A one-dimensional cluster A₄B₂ with contact forces

The real line holds four bosons A of mass 1 and two bosons B of mass 3. H = Σpᵢ²/2mᵢ + Σgᵢⱼδ(xᵢ − xⱼ) over 15 pairs (ħ = 1), where g(AA) = −3, g(AB) = −2 and g(BB) = 2. Is A₄B₂ stable, and where is the bottom E of its spectrum?

Decimal bounds, including those on the margin of stability, are rounded outwards (lower ones down, upper ones up). Percentages come from the printed bounds.

A pair of reduced mass μ has the cusp exp(−κ|x|), with κ = −μg: κ(AA) = 3 × 1/2 = 3/2, κ(AB) = 2 × 3/4 = 3/2 and κ(BB) = −2 × 3/2 = −3. So A₂ is bound at −½ × 3/2 × 3 = −9/4 and AB is bound at −½ × 3/2 × 2 = −3/2.

Hall–Post: the internal kinetic energy is the sum of the pairs' relative ones with weights (mᵢ + mⱼ)/10, and each weight divides that pair's energy. Dropping the BB repulsion leaves E ≥ −6 × (9/4)/(1/5) − 8 × (3/2)/(2/5) = −195/2 = −97.5000.

Barta: E is at least the least Hψ/ψ of any positive ψ. The product ψ of the 15 cusps cancels every δ, and decays in each gap at the rate a = Σκ of the pairs spanning it. With vᵢ = −∂ᵢ ln ψ/mᵢ, the nine orderings up to reflection have
ordering | a | v | Hψ/ψ = −Σ½mv² | probability
AAAABB | 15/2, 12, 27/2, 12, 3 | −15/2, −9/2, −3/2, 3/2, 3, 1 | −111/2 | 0.0613
AAABAB | 15/2, 12, 27/2, 15/2, 3 | −15/2, −9/2, −3/2, 2, 9/2, 1 | −57 | 0.0981
AAABBA | 15/2, 12, 27/2, 15/2, 15/2 | −15/2, −9/2, −3/2, 2, 0, 15/2 | −147/2 | 0.0392
AABAAB | 15/2, 12, 9, 15/2, 3 | −15/2, −9/2, 1, 3/2, 9/2, 1 | −105/2 | 0.1472
AABABA | 15/2, 12, 9, 15/2, 15/2 | −15/2, −9/2, 1, 3/2, 0, 15/2 | −69 | 0.0589
AABBAA | 15/2, 12, 9, 12, 15/2 | −15/2, −9/2, 1, −1, 9/2, 15/2 | −159/2 | 0.0184
ABAAAB | 15/2, 15/2, 9, 15/2, 3 | −15/2, 0, −3/2, 3/2, 9/2, 1 | −42 | 0.2355
ABAABA | 15/2, 15/2, 9, 15/2, 15/2 | −15/2, 0, −3/2, 3/2, 0, 15/2 | −117/2 | 0.0471
BAAAAB | 3, 15/2, 9, 15/2, 3 | −1, −9/2, −3/2, 3/2, 9/2, 1 | −51/2 | 0.2943
The least value, in AABBAA, proves E ≥ −159/2 = −79.5000. The probabilities go as 1/Πa, halved for AABBAA, ABAABA and BAAAAB with no separate mirror image, and averaging with their unrounded values gives E ≤ −123073/2718 ≤ −45.2807.

The v need not be a gradient. Squaring ∂ᵢ + mᵢvᵢ proves E ≥ −max Σ½mv² whenever the separation speeds of two neighbours, before and after their exchange, add up to at least −2g: 6 for AA, 4 for AB and −4 for BB. The optimum rounds to this, with v reversed and negated in mirror images.
ordering | v | Σ½mv²
AAAABB | −7.43, −4.43, −1.43, 1.57, 2.96, 0.96 | 54.1946
AAABAB | −7.46, −4.46, −1.46, 1.12, 3.73, 2.08 | 54.16505
AAABBA | −6.92, −3.92, −0.92, 2.02, 0.02, 5.67 | 54.24525
AABAAB | −7.28, −4.28, −0.39, 1.03, 4.03, 2.54 | 54.21485
AABABA | −6.93, −3.93, 0.17, 1.23, 0.9, 6.39 | 54.16575
AABBAA | −6.33, −3.33, 1, −1, 3.33, 6.33 | 54.1578
ABAAAB | −7.08, −1.83, −1.72, 1.28, 4.28, 2.9 | 54.15915
ABAABA | −6.78, −1.4, −1.5, 1.5, 1.4, 6.78 | 54.0984
BAAAAB | −3.25, −4.5, −1.5, 1.5, 4.5, 3.25 | 54.1875
In AABABA, for instance, AA has 2 × 3 = 6, AB has 4.1 − 0.1 = 4 with ABAABA, BA has 1.06 + 2.94 = 4 with AAABBA, AB has −0.33 + 4.33 = 4 with AABBAA and BA has 5.49 − 1.49 = 4 with AABAAB. Hence E ≥ −54.24525.

For an upper bound, let the rate in a gap depend freely on the two groups that it separates: a = 7 for A–A₃B₂, 6.4 for B–A₄B, 11.5 for A₂–A₂B₂, 10.2 for AB–A₃B, 12.8 for B₂–A₄, 13.5 for A₃–AB₂ and 11.5 for A₂B–A₂B.
ordering | probability, rounded to sum to 1 | v | Σ½mv² | contacts Σga
AAAABB | 0.0985 | −7, −4.5, −2, 0.7, 32/15, 32/15 | 50.52 | −21 − 34.5 − 40.5 − 25.6 + 12.8 = −108.8
AAABAB | 0.1236 | −7, −4.5, −2, 1.1, 3.8, 32/15 | 52.49 | −21 − 34.5 − 27 − 20.4 − 12.8 = −115.7
AAABBA | 0.1131 | −7, −4.5, −2, 1.1, 16/15, 7 | 64.65 | −21 − 34.5 − 27 + 20.4 − 14 = −76.1
AABAAB | 0.1452 | −7, −4.5, 0, 1.3, 3.8, 32/15 | 49.52 | −21 − 23 − 23 − 30.6 − 12.8 = −110.4
AABABA | 0.1327 | −7, −4.5, 0, 1.3, 16/15, 7 | 61.68 | −21 − 23 − 23 − 20.4 − 14 = −101.4
AABBAA | 0.0589 | −7, −4.5, 0, 0, 4.5, 7 | 69.25 | −21 − 23 + 23 − 23 − 21 = −65
ABAAAB | 0.1637 | −7, −16/15, −1.3, 1.3, 3.8, 32/15 | 41.94 | −14 − 20.4 − 34.5 − 30.6 − 12.8 = −112.3
ABAABA | 0.0748 | −7, −16/15, −1.3, 1.3, 16/15, 7 | 54.10 | −14 − 20.4 − 34.5 − 20.4 − 14 = −103.3
BAAAAB | 0.0895 | −32/15, −3.8, −1.3, 1.3, 3.8, 32/15 | 29.78 | −12.8 − 30.6 − 34.5 − 30.6 − 12.8 = −121.3
The unrounded entries give E ≤ −52.1018, and sums of 3, 8 and 24 such functions, which lack in–out correlation between identical particles, give −52.6210, −52.7487 and −52.8605 (1.3 s).

Against E ≤ −52.8605, relative gaps are 84% for Hall–Post, 50% for Barta and 2.5% for the unrounded v, whose bound is −54.1809 (30 ms). Dropping the BB repulsion lowers that to −58.953. Uncertified, the optimum's multipliers (and the trial state) give probability 0.124 (0.150) to ABAAAB, 0.135 (0.147) to AABAAB and 0.161 (0.141) to AABABA, the trial state's three likeliest orderings, while ⟨δ⟩ is 3.26 (3.22) for AA, 3.31 (3.26) for AB and 1.63 (2.15) for BB.

The same bound on the fragments gives thresholds of at least −39.4892 for B + A₄B, at least −27.6171 for A + A₃B₂, −45/2 for B₂ + A₄, at least −20.4972 for AB + A₃B, at least −14.1680 for A₂B + A₂B, at least −13.8712 for A₂ + A₂B₂ and at least −12.2750 for A₃ + AB₂. So A₄B₂ is stable, by at least 13.3713, or about 25% of |E|.